Delsarte–Yudin and Cohn–Woo three-point bounds for 23 particles on the sphere S⁵ with the Riesz repulsion 1/r⁶

N = 23 classical particles lie on the unit sphere in ℝ⁶, and r is the chord between two. The energy E sums 1/r⁶ over all 253 pairs, and E₀ is its minimum.

Bounds are rounded outwards (lower ones down, upper ones up). The percentages that pairs and triples leave or close come from the printed bounds, and shares of the slack are rounded so that they add up.

With t = x·y = 1 − r²/2, a pair has f(t) = 1/(2 − 2t)³. The zonal polynomials of S⁵ are P₁ = t, P₂ = (6t² − 1)/5, P₃ = (8t³ − 3t)/5, P₄ = (80t⁴ − 48t² + 3)/35, … By the addition theorem, each structure factor S_k = 1 + (2/23) Σ_pairs P_k(t) is a sum of squares. For h = Σ c_k P_k,
E = 264.5 c₀ − 11.5 h(1) + Σ_pairs (f − h) + 11.5 Σ_(k≥1) c_k S_k,
so E₀ ≥ 264.5 c₀ − 11.5 h(1) if h ≤ f and c₁, c₂, … ≥ 0.

Where should h touch f? The uniform moments are ⟨t^j⟩ = 0, 1/6, 0, 1/16, … If S₁ to S_m vanished, a particle's 22 partners would have Σ t^j = 23⟨t^j⟩ − 1 = −1, 17/6, −1, 7/16, … up to j = m. Rule m, the Gauss or Radau quadrature for these sums, puts w partners at each root t of a polynomial. As f's derivatives are nonnegative, its Hermite interpolant there is an h ≤ f. Each has c_k ≥ 0, and proves E₀ ≥ 11.5 Σ w f. The last column is the rule's own 1 + Σ w P_(m+1)(t), which no real configuration can make negative. All entries are calculated from the unrounded t and w.
m | polynomial | t (w) | f(t) | lower bound | S_(m+1)
1 | 22t + 1 | −1/22 (22) | 0.1094 | 27.6 | −3.3
2 | (t + 1)(126t − 11) | −1 (2.69), 0.087 (19.31) | 0.01563, 0.1644 | 36.9 | −2.7
3 | 96t² + 30t − 11 | −0.529 (7.73), 0.217 (14.27) | 0.03496, 0.2600 | 45.76 | 0.46
At m = 4 the rule needs w = −0.79 at t = −1. Rule 3 has S₅ = 2.4, S₆ = 1.3, S₇ = 0.084, S₈ = 0.98, S₉ = 1.3, and nothing negative up to k = 16, so by duality those degrees add nothing.

For an explicit h of degree 3, round the nodes to −0.5, −0.5, 0.2, 0.2 (doubled where h is tangent). Calculated unrounded and shown to 5 decimals, f's divided differences are
order 0: 0.03704, 0.03704, 0.24414, 0.24414
order 1: 0.07407, 0.29586, 0.91553
order 2: 0.31684, 0.88524
order 3: 0.81199
h = 0.03704 + 0.07407(t + 0.5) + 0.31684(t + 0.5)² + 0.81199(t + 0.5)²(t − 0.2)
= 0.11268 + 0.43151t + 0.96644t² + 0.81199t³
= 0.27376 + 0.73601 P₁ + 0.80536 P₂ + 0.5075 P₃.
Here f − h = (t + 0.5)²(t − 0.2)² f⁽⁴⁾(ξ)/24 ≥ 0, h(1) = 2.32263 and E₀ ≥ 45.6.

Could real particles follow rule 3? Call its shells A, B. The polynomials ℓ_a = Σ ℓ_ak P_k that are 1 on shell a and 0 on the others are 0.2905 − 1.3411 P₁, 0.7095 + 1.3411 P₁. Sums of their products would be uniform averages, so a pair in shell c, at t, would carry 23 Σ ℓ_ak ℓ_bk P_k(t)/n_k − ℓ_a(1)δ_bc − ℓ_b(1)δ_ac triangles with the other sides a and b, where n_k = 1, 6 counts harmonics. The table uses the unrounded t and ℓ.
ab on c | Gram determinant | count
AA on A | −0.136 | 0.394
AB on A | 0.515 | 6.337
BB on A | 0.577 | 7.932
AA on B | 0.515 | 3.434
AB on B | 0.577 | 4.298
BB on B | 0.88 | 8.971
The count is positive, although a negative determinant forbids the triangle, for AA on A. About one particle, each of its B partners would see others at azimuthal cosines −0.604 (×4.298), 0.178 (×8.971), so (from the unrounded values) their structure factors on S⁴ would start 0, 0, 0.18, 0.94, 2.32, 0.78.

For three distinct particles x, y, z let u = x·y, v = x·z, p = y·z − uv and q = (1 − u²)(1 − v²). The zonal polynomials of the azimuths about x become Q₀ = 1, Q₁ = p, Q₂ = (5p² − q)/4, Q₃ = (7p³ − 3pq)/4, Q₄ = (21p⁴ − 14p²q + q²)/8, Q₅ = (33p⁵ − 30p³q + 5pq²)/8, … Averaged over triples, M_k[i, j] = 21⟨u^i v^j Q_k⟩ + ⟨u^(i+j) (1 − u²)^k⟩ is positive semidefinite, by the same addition theorem, and the Gram determinant requires q ≥ p². A semidefinite program adds this up to total degree D, and interval arithmetic verifies its bound.
D | moments | nearest shells t (w) with w > 0.06, uncertified | lower bound | seconds
6 | 22 | −0.53 (7.7), 0.22 (14.3) | no gain | 0.2
8 | 40 | −0.53 (7.7), 0.22 (14.3) | no gain | 0.4
10 | 66 | −0.68 (0.5), −0.52 (7.2), −0.15 (0.3), 0.22 (14) | 45.94 | 0.4
12 | 101 | −0.65 (0.7), −0.52 (6.8), −0.27 (0.3), 0.01 (0.1), 0.22 (14) | 45.95 | 3.7
14 | 146 | −0.58 (2.8), −0.49 (4.9), −0.17 (0.2), 0.22 (13.9), 0.3 (0.1) | 45.96 | 12
16 | 203 | −0.61 (1.7), −0.5 (5.8), −0.3 (0.4), 0.07 (0.2), 0.22 (13.9) | 45.98 | 41

The best of 1000 numerical descents has, numerically, 4 kinds of site (10 + 10 + 2 + 1). Its pairs lie at t = −0.780 (×2), −0.575 (×10), −0.574 (×15), −0.520 (×40), −0.413 (×20), −0.236 (×10), 0.154 (×10), 0.184 (×20), 0.213 (×30), 0.216 (×1), 0.241 (×60), 0.264 (×20), 0.269 (×10), 0.322 (×5), where f = 0.02217, 0.03202, 0.03206, 0.03559, 0.04428, 0.06621, 0.2067, 0.2300, 0.2565, 0.2595, 0.2856, 0.3139, 0.3206, 0.4017 (at the unrounded t). Its verified energy gives 45.98 ≤ E₀ ≤ 47.07. Pairs alone leave 2.8% of the upper bound. Triples close 0% of that at D = 6, 0% at D = 8, 13.7% at D = 10, 14.5% at D = 12, 15.3% at D = 14 and 16.8% at D = 16, leaving 2.3%.

At D = 10 the gain over pairs (uncertified) falls to under 1% without q ≥ p², 85% without M₀, 32% without M₁ and under 1% without M₂. It stays above 95% without any one of M₃, M₄ and M₅. At D = 16, S₁ to S₅ are 0, 0, 0.0091, 0.49, 2.3 in the relaxed optimum (where 0 means under 10⁻⁴) and 0.0022, 0.012, 0.093, 0.48, 2.1 in the trial. On the trial, the certificate's slack comes from penalized triangles (50%), M₂ (23%), M₃ (12%), M₁ (8%), M₀ (7%) and smaller terms (under 1%). No pair's slack can exceed the gap, so interval bounds on it show that a ground state has every r in [0.54, 0.7] or [0.73, 2].